Tsirelson's bound for a Bell operator with 5 + 4 observables

Hermitian operators Aᵢ on one system and Bⱼ on another all square to 1. Let E₀ be the least mean of H over all such operators and all states. Does the bound for numbers ±1 still hold?
  (a) H = A₁(2B₁ + B₂) + A₂(2B₁ − 2B₃ − 2B₄) + A₃(B₁ + 2B₄) + A₄(2B₂ + B₄) + A₅(2B₃ + B₄)
  (b) H = A₁(3B₁ + B₂) + A₂(B₁ − B₃ + B₄) + A₃(B₁ + 3B₄) + A₄(3B₂ − 3B₄) + A₅(3B₃ + 2B₄)
  (c) H = A₁(B₁ + 2B₂) + A₂(B₁ − B₃ − 2B₄) + A₃(B₁ + 2B₄) + A₄(B₂ + 2B₄) + A₅(2B₃ − B₄)

Bounds are rounded outwards (lower ones down, upper ones up). Percentages come from the rounded numbers as printed.

(a) Write H = Σ AᵢCᵢ. With numbers ±1, the best A's give −Σ|Cᵢ|, and B₁ = 1 loses nothing. The signs of the B's give Σ|Cᵢ| = 14 for ++++, 8 for +++−, 12 for ++−+, 14 for ++−−, 10 for +−++, 8 for +−+−, 8 for +−−+, 14 for +−−−. So classically H ≥ −14.

For operators, with braces for anticommutators,
  C₁² = 5 + 2{B₁, B₂}
  C₂² = 12 − 4{B₁, B₃} − 4{B₁, B₄} + 4{B₃, B₄}
  C₃² = 5 + 2{B₁, B₄}
  C₄² = 5 + 2{B₂, B₄}
  C₅² = 5 + 2{B₃, B₄}
Weights are chosen roughly in proportion to 1/√⟨Cᵢ²⟩ at a numerical minimum of ⟨H⟩. The anticommutators cancel or fit into squares: W = 4C₁² + 2C₂² + 5C₃² + 4C₄² + 4C₅² = 109 + 8{B₁, B₂} − 8{B₁, B₃} + 2{B₁, B₄} + 8{B₂, B₄} + 16{B₃, B₄} = 168 − [(4/3)(−2B₁ + 3B₂ − 2B₄)² + (2/9)(4B₁ + 9B₃ − 8B₄)² + (1/9)(B₁ − 2B₄)²] ≤ 168. As ⟨AᵢCᵢ⟩² ≤ ⟨Cᵢ²⟩, Cauchy–Schwarz gives ⟨H⟩² ≤ (1/4 + 1/2 + 1/5 + 1/4 + 1/4)·168 = 1218/5, and E₀ ≥ −15.6077.

In a singlet, spin components along unit vectors a and b have the mean product −a·b, so an Aᵢ along Cᵢ gives minus its length. With Pauli matrices Z and X, take B₁ = Z, B₂ = (3/5)Z + (4/5)X, B₃ = −(3/5)Z + (4/5)X, B₄ = X. Then
  C₁ = (13/5)Z + (4/5)X, of length √185/5
  C₂ = (16/5)Z − (18/5)X, of length 2√145/5
  C₃ = Z + 2X, of length √5
  C₄ = (6/5)Z + (13/5)X, of length √205/5
  C₅ = −(6/5)Z + (13/5)X, of length √205/5
and ⟨H⟩ ≤ −15.5001, which breaks the classical bound.

Hence −15.6077 ≤ E₀ ≤ −15.5001, a gap of 7.2% of the trial state's violation of the classical bound (15.5001 − 14 = 1.5001).

(b) The signs of the B's give Σ|Cᵢ| = 14 for ++++, 14 for +++−, 12 for ++−+, 18 for ++−−, 18 for +−++, 6 for +−+−, 16 for +−−+, 10 for +−−−. So classically H ≥ −18.

For operators,
  C₁² = 10 + 3{B₁, B₂}
  C₂² = 3 − {B₁, B₃} + {B₁, B₄} − {B₃, B₄}
  C₃² = 10 + 3{B₁, B₄}
  C₄² = 18 − 9{B₂, B₄}
  C₅² = 13 + 6{B₃, B₄}
Then W = 3C₁² + 5C₂² + 3C₃² + 2C₄² + 2C₅² = 137 + 9{B₁, B₂} − 5{B₁, B₃} + 14{B₁, B₄} − 18{B₂, B₄} + 7{B₃, B₄} = 196 − [(1/8)(5B₁ + 8B₃ − 7B₄)² + (1/17)(−9B₁ + 17B₂ + 18B₄)² + (1/2040)(15B₁ − 13B₄)² + (11/15)B₄²] ≤ 196. So ⟨H⟩² ≤ (1/3 + 1/5 + 1/3 + 1/2 + 1/2)·196 = 5488/15, and E₀ ≥ −19.1277.

Take B₁ = Z, B₂ = X, B₃ = −X, B₄ = (3/5)Z − (4/5)X. Then
  C₁ = 3Z + X, of length √10
  C₂ = (8/5)Z + (1/5)X, of length √65/5
  C₃ = (14/5)Z − (12/5)X, of length 2√85/5
  C₄ = −(9/5)Z + (27/5)X, of length 9√10/5
  C₅ = (6/5)Z − (23/5)X, of length √565/5
and ⟨H⟩ ≤ −18.9085, which breaks the classical bound.

Hence −19.1277 ≤ E₀ ≤ −18.9085, a gap of 24% of the trial state's violation of the classical bound (18.9085 − 18 = 0.9085).

(c) The signs of the B's give Σ|Cᵢ| = 12 for ++++, 10 for +++−, 12 for ++−+, 10 for ++−−, 8 for +−++, 10 for +−+−, 8 for +−−+, 10 for +−−−. So classically H ≥ −12.

For operators,
  C₁² = 5 + 2{B₁, B₂}
  C₂² = 6 − {B₁, B₃} − 2{B₁, B₄} + 2{B₃, B₄}
  C₃² = 5 + 2{B₁, B₄}
  C₄² = 5 + 2{B₂, B₄}
  C₅² = 5 − 2{B₃, B₄}
Then W = 3C₁² + 4C₂² + 3C₃² + 3C₄² + 3C₅² = 84 + 6{B₁, B₂} − 4{B₁, B₃} − 2{B₁, B₄} + 6{B₂, B₄} + 2{B₃, B₄} = 110 − [(2B₁ + 2B₃ − B₄)² + (2B₁ − 3B₂ + 2B₄)²] ≤ 110. So ⟨H⟩² ≤ (1/3 + 1/4 + 1/3 + 1/3 + 1/3)·110 = 1045/6, and E₀ ≥ −13.1973.

Take B₁ = Z, B₂ = (12/13)Z + (5/13)X, B₃ = −(12/13)Z + (5/13)X, B₄ = (3/5)Z + (4/5)X. Then
  C₁ = (37/13)Z + (10/13)X, of length √1469/13
  C₂ = (47/65)Z − (129/65)X, of length √754/13
  C₃ = (11/5)Z + (8/5)X, of length √185/5
  C₄ = (138/65)Z + (129/65)X, of length 3√3965/65
  C₅ = −(159/65)Z − (2/65)X, of length √25285/65
and ⟨H⟩ ≤ −13.1333, which breaks the classical bound.

Hence −13.1973 ≤ E₀ ≤ −13.1333, a gap of 5.6% of the trial state's violation of the classical bound (13.1333 − 12 = 1.1333).